Conditions for an energy difference from 2-RDM bounds: 5 electrons in 6 orbitals of H₂B···H···CH₂CH=CH₂ with H1 1.86 Å from B and 1.13 Å from C5

The reacting complex H₂B···H···CH₂CH=CH₂, with H1 1.86 Å from B and 1.13 Å from C5, in a straight line. Bond lengths in Å: C5–H8 1.09. We keep 5 electrons in 6 localized ROHF/6-31G orbitals of the doublet, and freeze the other 26. Filled in the mean field: 1 = σ(H1–C5), 2 = σ(C5–H8). Half filled: 3 = sp(B). Empty: 4 = p(B), 5 = σ*(C5–H8), 6 = σ*(H1–C5).

H = Σ h_pq E_pq + ½ Σ (pq|rs)(E_pq E_rs − δ_qr E_ps), where E_pq = a_p†a_q + b_p†b_q, and a and b annihilate up and down electrons. Our bounds are for this finite model, defined by these rounded integrals, with h_pq = h_qp, (pq|rs) = (qp|rs) = (rs|pq) and all others zero. Repulsion integrals under 8 were replaced by their mean field. All energies are in millihartree.
h11 = −2377, h22 = −2308, h33 = −1363, h44 = −1060, h55 = −1451, h66 = −1448, h12 = −142, h13 = 141, h15 = −59, h16 = 41, h23 = 34, h24 = 9, h25 = −189, h26 = 77, h35 = 25, h36 = −227, h45 = −7, h46 = 2, h56 = 29
(11|11) = 646, (11|22) = 397, (11|33) = 323, (11|44) = 232, (11|55) = 404, (11|66) = 617, (22|22) = 674, (22|33) = 210, (22|44) = 157, (22|55) = 628, (22|66) = 398, (33|33) = 481, (33|44) = 417, (33|55) = 210, (33|66) = 342, (44|44) = 481, (44|55) = 156, (44|66) = 252, (55|55) = 633, (55|66) = 406, (66|66) = 635
(12|12) = 18, (13|13) = 40, (15|15) = 19, (16|16) = 150, (25|25) = 157, (26|26) = 18, (34|34) = 39, (36|36) = 43, (56|56) = 18
(11|12) = 22, (11|13) = −66, (11|15) = 8, (11|16) = 43, (11|23) = −10, (11|25) = 90, (11|26) = −27, (11|36) = 64, (11|56) = −8, (22|12) = 24, (22|13) = −62, (22|15) = 25, (22|16) = −76, (22|24) = −9, (22|26) = −15, (22|35) = −11, (22|36) = 67, (22|56) = −9, (33|13) = 50, (33|16) = 37, (33|23) = −13, (33|25) = 25, (33|26) = −8, (33|36) = −55, (44|13) = 48, (44|16) = 28, (44|23) = −11, (44|25) = 10, (44|36) = −66, (55|12) = 16, (55|13) = −65, (55|15) = 18, (55|16) = −82, (55|23) = 8, (55|24) = −8, (55|25) = −12, (55|26) = −10, (55|35) = −9, (55|36) = 70, (66|12) = 15, (66|13) = −50, (66|16) = 60, (66|23) = −8, (66|25) = 94, (66|26) = −22, (66|36) = 57
(12|15) = 16, (12|26) = −16, (12|56) = −14, (13|16) = 35, (13|25) = −23, (13|36) = −32, (14|34) = 8, (15|26) = −14, (15|35) = −8, (15|56) = −16, (16|25) = −34, (16|36) = −25, (25|36) = 24, (26|56) = 16, (34|46) = −12

Let Δ be the energy of the lowest triplet with 6 electrons less that of the lowest doublet with 5, which is the energy of attaching an electron within these orbitals. The difference of two lower bounds only estimates Δ. A rigorous window takes each lower bound against the other state's upper bound, so its width is the sum of the two gaps. Which conditions narrow it? The variational 2-RDM (two-electron reduced density matrix) lower bound, or bootstrap, is a semidefinite program. Its unknowns are the one- and two-body moments (expectation values), and it minimizes ⟨H⟩ under conditions that the true state meets. The moments that it finds, the minimizer, need not be those of any state. They can be taken real, and averaged over spin rotations. For an open shell, averaging over rotations makes the program smaller but the bound weaker. We start with the sum rules ⟨N⟩ = 5, ⟨E_pq N⟩ = 5⟨E_pq⟩ and ⟨S²⟩ = ¾ for the doublet, or ⟨N⟩ = 6, ⟨E_pq N⟩ = 6⟨E_pq⟩ and ⟨S²⟩ = 2 for the triplet, and with ⟨O†O⟩ ≥ 0 for every O that removes two electrons (the P condition), adds two (Q) or moves one (G). At each step we try further conditions, going on to larger ones, up to a limit, if none gains much. We shortlist them by their results, and from that list keep for both states the cheapest that narrows the window at least nine tenths as much as the best. Where a cost differs between the states we give the larger.

For orbital 1, say, α1 = a1†a1, β1 = b1†b1, α1′ = 1 − α1, n1 = E11, m1 = 2 − n1, q1 = n1 − 1, S1 is its spin, and z1, s1 and d1 project on zero, single and double occupation. Numbers are computed in floating point unless they are called proved. Proved bounds are rounded outwards. Unproved energies and gains can be off by 1 in their last digit, as we round them so that they add up. Working uses the printed numbers, an expectation value given without working uses the unrounded moments, and a 0 may be a small number rounded.

The upper bounds come from trial states. Their main configurations are given as the number of electrons in each orbital, with their weights rounded down.
With 5 electrons, the lowest doublet eigenvector is at −6867.845, with 221000 98.0%, 201020 0.80%, 021002 0.64%, 121001 0.22%, 111011 0.08%, 022001 0.07%.
With 6 electrons, the lowest triplet eigenvector is at −6780.351, with 221100 96.9%, 201120 0.79%, 220101 0.63%, 021102 0.57%, 122100 0.42%, 121101 0.24%.
They put Δ at 87.494.

Step 1. P, Q and G leave gaps of 3.167 and 3.550. So the difference of the two lower bounds has an error of −0.383, and the window on Δ has width 6.717.

We look at the doublet. We show a few of the moments, rounded, in units of 10⁻⁴. We mostly pick ones that differ a lot from the trial state's, or that a test below depends on.
moment | meaning | trial state | minimizer
z2 | σ(C5–H8) empty | 82 | 92
S1·S3 | spin correlation of σ(H1–C5) and sp(B) | −11 | −38
S2·S3 | spin correlation of σ(C5–H8) and sp(B) | 0 | 38
S3·S5 | spin correlation of sp(B) and σ*(C5–H8) | 0 | 29
S3·S6 | spin correlation of sp(B) and σ*(H1–C5) | −12 | −32
E61 | an electron from σ(H1–C5) to σ*(H1–C5) | 7 | 4
E61² | a pair from σ(H1–C5) to σ*(H1–C5) | −1606 | −1708
Against the trial state, the minimizer changes the terms of H that move no electrons by +4.36. Among the others, it saves most on moving a pair from σ(H1–C5) to σ*(H1–C5) (−1.52), then an electron from σ(H1–C5) to σ*(H1–C5) (−1.40), then two electrons from σ(H1–C5) and σ(C5–H8) to σ*(C5–H8) and σ*(H1–C5) (−1.21).

To find the numbered tests, we scan thousands of simple inequalities at the minimizer, and pick a few that it breaks, favouring short ones with a large estimated gain.

(1) The spin of sp(B) can couple to σ(C5–H8) only while that holds one electron, and S2·S3 is −¾ in a singlet and ¼ in a triplet. So S2·S3 ≤ ¼ s2.
⟨¼ s2 − S2·S3⟩ = ¼(21) − 38 ≈ −33, which is impossible. The trial state gives 3.9.

We look at the triplet.
moment | meaning | trial state | minimizer
q4n6 | excess electrons in p(B) times electrons in σ*(H1–C5) | 0 | 31
S2·S4 | spin correlation of σ(C5–H8) and p(B) | 1 | 39
S3·S6 | spin correlation of sp(B) and σ*(H1–C5) | 4 | −49
S4·S5 | spin correlation of p(B) and σ*(C5–H8) | 0 | 39
E61² | a pair from σ(H1–C5) to σ*(H1–C5) | −1513 | −1648
Against the trial state, the minimizer changes the terms of H that move no electrons by +5.68. Among the others, it saves most on moving a pair from σ(H1–C5) to σ*(H1–C5) (−2.02), then an electron from sp(B) to σ*(H1–C5) (−1.76), then an electron from σ(H1–C5) to σ*(H1–C5) (−1.71).

(2) X = β2′ + β4 + α5 − α2′ − β5 takes integer values, so X(X − 1) ≥ 0.
⟨½X(X − 1)⟩ = ⟨α2′ + β5 − α2′β2′ − α2′β4 + β2′β4 − α2′α5 + β2′α5 + α2′β5 − β2′β5 + β4α5 − β4β5 − α5β5⟩ = 106 + 107 − 89 − 73 + 47 − 102 + 91 + 91 − 102 + 47 − 73 − 93 = −43, which is impossible. The trial state gives 7.4.

(3) An orbital that is empty or doubly occupied acts as a spin ½ (Anderson's pseudospin), which adding a pair flips. W = ¼[(n4 − 1)(n6 − 1) + (E46² + E64²)] is a product of the pseudospins of p(B) and σ*(H1–C5). It is ¼ or −¾ if neither is singly occupied, and otherwise 0. So W ≤ ¼(1 − s4).
⟨¼(1 − s4) − W⟩ = ⟨¼ + ¼ q4 − ¼ s4 − ¼ q4n6 − ½ E64²⟩ = 2500 + ¼(−23) − ¼(9976) − ¼(31) − ½(5) = −10, which is impossible. The trial state gives 0.

Erdahl's T2 condition is ⟨O†O + OO†⟩ ≥ 0 for any sum O of products of a creator followed by two annihilators. The three-body terms cancel. T2′ extends T2 by letting each of its two squares add its own single annihilators, on any of the same orbitals, to O. Braces limit O to some orbitals. Three sets in braces give the orbitals for each of O's three factors. Doublet or quartet limits O to that spin. We can ask that a few orbitals have a positive reduced density matrix, with only the electron numbers and spins that the other orbitals can complete. Its higher moments are new unknowns, shared with any other condition on those orbitals.
A condition's cost is its number of Lagrange multipliers: one for an equation or inequality, and r(r + 1)/2 for each spin block with r rows, which makes 2034 for P, Q and G. Its gain is the rise in the bound when we add it and solve again.
To search for good orbitals for a type of condition, we estimate the gains of many choices for one state, solve with up to three of the most promising, and list the best for that state. Other candidates may just take the orbitals of a numbered test. In all we solve with 20 conditions, and list 11.
condition | cost | doublet's gain | triplet's gain | error | width
(1) alone | 1 | 0.076 | 0.000 | −0.459 | 6.641
(3) alone | 1 | 0.000 | 0.024 | −0.359 | 6.693
density matrix of {1,3} | 15 | 0.079 | 0.122 | −0.340 | 6.516
density matrix of {4,6} | 15 | 0.000 | 0.024 | −0.359 | 6.693
(1) for every choice of orbitals | 30 | 0.191 | 0.239 | −0.335 | 6.287
(2) for every choice of orbitals | 60 | 0.220 | 0.106 | −0.497 | 6.391
T2′ on {1,3,6}†{3}{6} | 84 | 0.088 | 0.232 | −0.239 | 6.397
density matrix of {2,4,5} | 104 | 0.008 | 0.123 | −0.268 | 6.586
T2 on {1,3,6}†{1,6}{3,6} | 276 | 0.751 | 0.893 | −0.241 | 5.073
quartet T2 on {1,2,3,6} | 300 | 0.768 | 0.932 | −0.219 | 5.017
quartet T2 on {1,2,3,6}†{1,5,6}{3,5,6} | 300 | 0.825 | 1.061 | −0.147 | 4.831
We keep quartet T2 on {1,2,3,6}†{1,5,6}{3,5,6}, and the gaps become 2.342 and 2.489.

Step 2. The triplet has the larger gap.
moment | meaning | trial state | minimizer
d5 | σ*(C5–H8) doubly occupied | 83 | 93
q3n6 | excess electrons in sp(B) times electrons in σ*(H1–C5) | −69 | −140
S4·S5 | spin correlation of p(B) and σ*(C5–H8) | 0 | 42
S4·S6 | spin correlation of p(B) and σ*(H1–C5) | 23 | −54
E61² | a pair from σ(H1–C5) to σ*(H1–C5) | −1513 | −1616

T1 is like T2, but for products of three annihilators. The negative eigenvalues of the whole T1 matrix, over spin orbitals, add up to −792 in those units, with most weight on products of the orbitals 245 (15%), 146 (14%), 235 (9%) and 125 (7%). Those of T2 add up to −2595, led by 6†46 (5%), 4†25 (5%), 5†45 (4%) and 2†24 (4%).

(4) W = S2·S5 − S4·S5 vanishes unless σ*(C5–H8) has an unpaired electron. If only orbital 2 has one too, W ≥ −¾, and if only 4 has, W ≥ −¼. If both have, W is 0 in the quartet and ±½√3 in the doublets. So, rounding down, W ≥ −⅞ s5.
⟨⅞ s5 + S2·S5 − S4·S5⟩ = ⅞(21) + (−14) − 42 ≈ −38, which is impossible. The trial state gives 8.

(5) X = α3 + β3 + α6 + β6 − α1′ − 1 takes integer values, so X(X − 1) ≥ 0.
⟨½X(X − 1)⟩ = ⟨1 + 2 α1′ − α3 − β3 − α6 − β6 − α1′α3 − α1′β3 − α1′α6 − α1′β6 + α3β3 + α3α6 + β3α6 + α3β6 + β3β6 + α6β6⟩ = 10000 + 2(111) − 4990 − 4990 − 127 − 127 − 58 − 44 − 83 − 78 + 62 + 31 + 26 + 26 + 31 + 70 = −29, which is impossible. The trial state gives 2.7.

We solve with 30 conditions, and list 11. From a long list like this one we also drop some at random, but never the best of all for that state.
condition | cost | doublet's gain | triplet's gain | error | width
(5) for every choice of orbitals | 60 | 0.004 | 0.085 | −0.066 | 4.742
density matrix of {2,5,6} | 104 | 0.304 | 0.147 | −0.304 | 4.380
density matrix of {2,4,5} | 104 | 0.015 | 0.092 | −0.070 | 4.724
density matrix of {1,3,6} | 104 | 0.225 | 0.149 | −0.223 | 4.457
(4) for every choice of orbitals | 120 | 0.012 | 0.044 | −0.115 | 4.775
density matrices of {1,3,6}, {2,4,5} and {4,5,6} | 312 | 0.240 | 0.240 | −0.147 | 4.351
quartet T2 on {1,2,3,5,6}†{1,5,6}{2,5,6} | 465 | 0.677 | 0.333 | −0.491 | 3.821
T2 on {1,2,4,5,6}†{2}{2,4,5,6} | 750 | 0.459 | 0.375 | −0.231 | 3.997
density matrix of {1,2,5,6} | 846 | 1.411 | 1.000 | −0.558 | 2.420
T1 on {1,2,3,5,6} | 875 | 1.518 | 1.482 | −0.183 | 1.831
T2 on {1,2,5,6}†{1,4,5}{2,4,5} | 1896 | 0.491 | 0.467 | −0.171 | 3.873
We keep T1 on {1,2,3,5,6}, and the gaps become 0.824 and 1.007. The window is narrower, but the two errors cancel less well than before.

Step 3. The triplet has the larger gap.
moment | meaning | trial state | minimizer
z2 | σ(C5–H8) empty | 82 | 84
S2·S4 | spin correlation of σ(C5–H8) and p(B) | 1 | 41
S4·S6 | spin correlation of p(B) and σ*(H1–C5) | 23 | −32
E63 | an electron from sp(B) to σ*(H1–C5) | 810 | 831
E61² | a pair from σ(H1–C5) to σ*(H1–C5) | −1513 | −1546

(6) W = S2·S5 − 3 S2·S4 vanishes unless σ(C5–H8) has an unpaired electron. If only orbital 5 has one too, W ≥ −¾, and if only 4 has, W ≥ −¾. If both have, W is −½ in the quartet and ½ ± ½√13 in the doublets. So, rounding down, W ≥ −(11/8) s2.
⟨(11/8) s2 + S2·S5 − 3 S2·S4⟩ = (11/8)(29) + (−13) − 3(41) ≈ −96, which is impossible. The trial state gives 20.2.

We solve with 17 conditions, and list 9.
condition | cost | doublet's gain | triplet's gain | error | width
density matrix of {2,4,5} | 104 | 0.018 | 0.097 | −0.104 | 1.716
quartet T2 on {2,4,5,6} | 300 | 0.012 | 0.083 | −0.112 | 1.736
T2 on {4,6}†{2,5}{3,4,5} | 308 | 0.000 | 0.098 | −0.085 | 1.733
quartet T2 on {2,3,4,5,6}†{1,5,6}{2,5,6} | 465 | 0.064 | 0.058 | −0.189 | 1.709
T2′ on {1,3,5,6}†{1,2}{1,2,3} | 981 | 0.362 | 0.035 | −0.510 | 1.434
T2 on {2,5,6}†{2,5}{1,3,4,5} | 1266 | 0.045 | 0.229 | +0.001 | 1.557
T2′ on {1,2,4,5,6}†{1,2}{4,5} | 1485 | 0.048 | 0.226 | −0.005 | 1.557
all of T1 | 2695 | 0.110 | 0.487 | +0.194 | 1.234
T2′ on {2,4,5,6} | 2928 | 0.034 | 0.161 | −0.056 | 1.636
We keep all of T1, and the gaps become 0.714 and 0.520.

Step 4. The doublet has the larger gap. The unit is now 10⁻⁵.
moment | meaning | trial state | minimizer
d5 | σ*(C5–H8) doubly occupied | 832 | 848
n4 | electrons in p(B) | 23 | 329
m1n4 | holes in σ(H1–C5) times electrons in p(B) | 23 | 348
m2n4 | holes in σ(C5–H8) times electrons in p(B) | 1 | 328
E61² | a pair from σ(H1–C5) to σ*(H1–C5) | −16059 | −16273

(7) This tests the amplitude for moving two electrons from σ(H1–C5) and σ*(C5–H8) to σ(C5–H8) and σ*(H1–C5) with the T2 operators u = b5†a2a5, v = b6†a1a5 and w = b6†a5a6, writing (u,v) for ⟨u†v + vu†⟩.
(u,u) = ⟨α2α5β5′ + α2′α5′β5⟩ = ⟨α5 − α2′α5 + α2′β5 − α5β5⟩ = 926 − 911 + 858 − 848 = 25
(v,v) = ⟨α1α5β6′ + α1′α5′β6⟩ = ⟨α5 − α1′α5 + α1′β6 − α5β6⟩ = 926 − 93 + 817 − 81 = 1569
(w,w) = ⟨α5α6β6′ + α5′α6′β6⟩ = ⟨β6 + α5α6 − α5β6 − α6β6⟩ = 887 + 36 − 81 − 697 = 145
(u,v) = ⟨−a2†b6†b5a1⟩ = −233
(u,w) = ⟨a6†b5†b6a2⟩ = −16
(v,w) = ⟨−a6†a1α5 + a6†a1β6⟩ = −6 + (−1) = −7
For O = 7u + v + w, (O,O) = 49(25) + 1569 + 145 + 14(−233) + 14(−16) + 2(−7) = −561, which is impossible. The trial state gives 347. Mixing in 561/908 ≈ 62% of the trial state would repair it, so alone it can close at most that much of the gap.

(8) X = α3 + β4 + α6 − α1′ takes integer values, so X(X − 1) ≥ 0.
⟨½X(X − 1)⟩ = ⟨α1′ − α1′α3 − α1′β4 − α1′α6 + α3β4 + α3α6 + β4α6⟩ = 976 − 534 − 102 − 796 + 11 + 364 + 51 = −30, which is impossible. The trial state gives 19.4. So alone it can close at most 30/49.4 ≈ 61% of the gap.

We solve with 12 conditions, and list 9.
condition | cost | doublet's gain | triplet's gain | error | width
(7) alone | 1 | 0.016 | 0.000 | +0.178 | 1.218
(8) alone | 1 | 0.031 | 0.000 | +0.163 | 1.203
T2 on {5,6}†{5}{1,2,6} | 99 | 0.020 | 0.000 | +0.174 | 1.214
density matrix of {1,3,4,6} | 846 | 0.157 | 0.056 | +0.093 | 1.021
density matrix of {1,2,5,6} | 846 | 0.235 | 0.094 | +0.053 | 0.905
quartet T2 on {1,2,3,5,6} | 1275 | 0.161 | 0.026 | +0.059 | 1.047
density matrices of {1,2,5,6} and {1,3,5,6} | 1692 | 0.440 | 0.280 | +0.034 | 0.514
quartet T2 on {1,3,5,6}†{1,3,4,5,6}{2,3,4,5,6} | 1830 | 0.131 | 0.004 | +0.067 | 1.099
quartet T2 on {1,2,3,5,6}†{1,3,4,5,6}{2,3,4,5,6} | 2850 | 0.161 | 0.033 | +0.066 | 1.040
We keep the density matrices of {1,2,5,6} and {1,3,5,6}, and the gaps become 0.274 and 0.240.

For comparison, P, Q and G would leave 0.786 and 0.520 with all of T1 at a cost of 2695, or 0.041 and 0.044 with all of T2′ at a cost of 30201.

For the member of the multiplet with Sz = S, which S₊ annihilates, instead of the average over rotations, P, Q and G alone would cost 5772 and leave an energy gap of 1.524 for the doublet and 1.264 for the triplet.

For the conditions that we kept, the Lagrange multipliers write H as a constant plus terms with nonnegative expectation values (a sum-of-squares certificate, too long to print). Rounding them and the trial states, checking in exact arithmetic and rounding the result outwards proves −6868.120 ≤ E(doublet) ≤ −6867.844 and −6780.592 ≤ E(triplet) ≤ −6780.351.
So 87.252 ≤ Δ ≤ 87.769.